Casimir bounds for Mn₁₀ as a 10-site fragment of the face-centred cubic lattice

All 10 sites are Mn³⁺ (s = 2). H = Σ J Sᵢ·Sⱼ over 13 bonds (model values, cm⁻¹):
J = 6 on 1–3, 1–4, 2–4, 3–4, 4–5, 4–6, 5–6, 5–7, 6–7, 7–8, 7–9, 7–10, 8–10
Bound E₀, the lowest of its 9,765,625 energies, by splitting H into solvable pieces.

Bounds are rounded outwards (lower ones down, upper ones up). Gaps, the slack and its shares come from the printed numbers.

If H is a sum of pieces, E₀ is at least the sum of their lowest eigenvalues. S(A) sums the spins on the sites A, so S(A)² = Σ s(s+1) + 2Σ Sᵢ·Sⱼ. Two such spins of sizes a and b, coupled to c (written a ⊗ b → c), have S(A)·S(B) = [c(c+1) − a(a+1) − b(b+1)]/2. Images are under the 16 symmetries generated by (5 6), (8 10), (1 3) and (1 8)(2 9)(3 10)(4 7).

Minimizing each bond, E₀ ≥ −13×6×2×(2 + 1) = −468. That would need S₄·S(1,2,3,5,6) = −5×6 = −30, below its minimum −22.

A star is a site with some of its neighbours. A linear program shares the couplings among stars:
  3 S₄·S(1,2,3,5) ≥ −3×2×(8 + 1) = −54; likewise S₄·S(1,2,3,6), S₇·S(5,8,9,10) and S₇·S(6,8,9,10)
  3 S₅·S(4,6,7) ≥ −3×2×(6 + 1) = −42; likewise S₆·S(4,5,7)
  6 S₁·S₃ ≥ −6×2×(2 + 1) = −36; likewise S₈·S₁₀
Pairs in several pieces get their full J: 2×3 = 6 on 1–4, 2–4, 4–5, 5–6 (and pairs equivalent by symmetry). So E₀ ≥ −4×54 − 2×42 − 2×36 = −372. No weights do better: ⟨Sᵢ·Sⱼ⟩ = −6 on 1–3, 2–4, 5–6, 7–9, 8–10; −4 on 1–4, 3–4, 4–5, 4–6, 5–7, 6–7, 7–8, 7–10 obeys all such inequalities at this energy. But it makes S(1,3,4)² = 18 + 2×(−6 − 2×4) = −10, below its minimum 0.

Adding triangles:
  3 S(1,3,4)² ≥ 0; likewise S(7,8,10)²
  3 S₄·S(2,5) ≥ −3×2×(4 + 1) = −30; likewise S₄·S(2,6), S₇·S(5,9) and S₇·S(6,9)
  1.5 S(4,5,6)² ≥ 0; likewise S(5,6,7)²
Pairs in several pieces get their full J: 2×3 = 6 on 2–4, 4–5, 5–6 (and pairs equivalent by symmetry). Subtract the squares' s(s+1) terms, 27×6 = 162. So E₀ ≥ −4×30 − 162 = −282. Bicliques such as S(4,7)·S(5,6) gain nothing.

S(A)², S(B)² and S(A)·S(B) commute, so mixed pieces are solvable too, bonded or not:
  6 S₄·S(1,2,3,5,6) + 0.825 S(1,2,3,5,6)² is least at 2 ⊗ 7 → 5: 6×(−16) + 0.825×56 = −49.8 [2 images]
  −1.65 S(1,3)·S(5,6) + 1.35 S(1,3)² + 0.25 S(5,6)² is least at 2 ⊗ 4 → 6: −1.65×8 + 1.35×6 + 0.25×20 = −0.1 [2 images]
  −1.65 S(2,9)·S(5,6) + 0.85 S(5,6)² is least at 4 ⊗ 3 → 7: −1.65×12 + 0.85×12 = −9.6
  −1.65 S₂·S(1,3) + 0.825 S(1,3)² is least at 2 ⊗ 2 → 4: −1.65×4 + 0.825×6 = −1.65 [2 images]
Pairs in several pieces get their full J: 1.65 − 1.65 = 0 on 1–2, 1–5, 2–5; 2.7 + 2×1.65 = 6 on 1–3; 1.7 + 2×1.65 + 2×0.5 = 6 on 5–6 (and pairs equivalent by symmetry). Subtract the squares' s(s+1) terms, 19.65×6 = 117.9. So E₀ ≥ −2×49.8 − 2×0.1 − 9.6 − 2×1.65 − 117.9 = −230.6.

Any state's mean energy bounds E₀ from above. A collinear state with 4, 7 down frustrates 1–3, 5–6, 8–10 and gives −10×24 + 3×24 = −168. In a coupled state Sᵢ acts as gᵢS(A) (projection theorem), with g = 1 at first. Joining A to B adds the energy K times the product S(A)·S(B), where K = Σ J gᵢgⱼ over the bonds between them:
  Align S(5,6,9) to 6: g = 1/3, inner bonds 6×4 = 24.
  S₁ with S₃, 2 ⊗ 2 → 2: product (6 − 6 − 6)/2 = −3, K = 6, energy −18; g scales by 1/2 and 1/2.
  S(1,3) with S₂, 2 ⊗ 2 → 4: product (20 − 6 − 6)/2 = 4, K = 0, energy 0; g scales by 1/2 and 1/2.
  S₈ with S₁₀, 2 ⊗ 2 → 1: product (2 − 6 − 6)/2 = −5, K = 6, energy −30; g scales by 1/2 and 1/2.
  S(5,6,9) with S(8,10), 6 ⊗ 1 → 7: product (56 − 42 − 2)/2 = 6, K = 0, energy 0; g scales by (42 + 6)/56 = 6/7 and 1/7.
  S(5,6,8,9,10) with S₇, 7 ⊗ 2 → 5: product (30 − 56 − 6)/2 = −16, K = 3×6×(2/7) + 2×6×(1/14) = 6, energy −96; g scales by (56 − 16)/30 = 4/3 and −1/3.
  S(1,2,3) with S(5…10), 4 ⊗ 5 → 9: product (90 − 20 − 30)/2 = 20, K = 0, energy 0; g scales by (20 + 20)/90 = 4/9 and 5/9.
  S(1,2,3,5…10) with S₄, 9 ⊗ 2 → 7: product (56 − 90 − 6)/2 = −20, K = 2×6×(1/9) + 6×(2/9) + 2×6×(40/189) = 328/63, energy −6560/63.
So E₀ ≤ 24 − 18 − 30 − 96 − 6560/63 = −14120/63, with S = 7.

method | certified E₀ | relative gap to −226.66
13 bonds | ≥ −468.00 | 106%
+ 64 stars | ≥ −372.00 | 64%
+ 4 triangles | ≥ −282.00 | 24%
+ 1 biclique | ≥ −282.00 | 24%
7 pieces as above | ≥ −230.60 | 1.7%
best mixed pieces found (0.4 s) | ≥ −230.42 | 1.7%
SDP, ⟨O†O⟩ ≥ 0 for O linear in the spins (14 moments, <0.1 s) | ≥ −288.01 | 27%
SDP, O quadratic (209 moments, 0.1 s) | ≥ −228.91 | 0.99%
collinear | ≤ −168.00 | 26%
coupled | ≤ −224.12 | 1.1%
matrix-product state (25 multiplets kept, S = 8, 2 s) | ≤ −226.66 | 0

Uncertified ⟨Sᵢ·Sⱼ⟩, averaged over images, in the matrix-product state (coupled state in brackets): −3.00 (−4.00) on 1–3, −2.27 (−1.68) on 1–4, −4.54 (−4.51) on 2–4, −4.41 (−4.40) on 4–5, 4.00 (4.00) on 5–6. The last split's slack, −226.66 + 230.6 = 3.94, divides among its pieces by how far their means in that state (from unrounded correlations) exceed their minima:
piece | mean | minimum | share with images
6 S₄·S(1,2,3,5,6) + 0.825 S(1,2,3,5,6)² | −48.49 | −49.8 | 66%
−1.65 S(2,9)·S(5,6) + 0.85 S(5,6)² | −8.84 | −9.6 | 19%
−1.65 S(1,3)·S(5,6) + 1.35 S(1,3)² + 0.25 S(5,6)² | 0.18 | −0.1 | 14%
−1.65 S₂·S(1,3) + 0.825 S(1,3)² | −1.65 | −1.65 | 0%
Rounding makes the shares total 99%.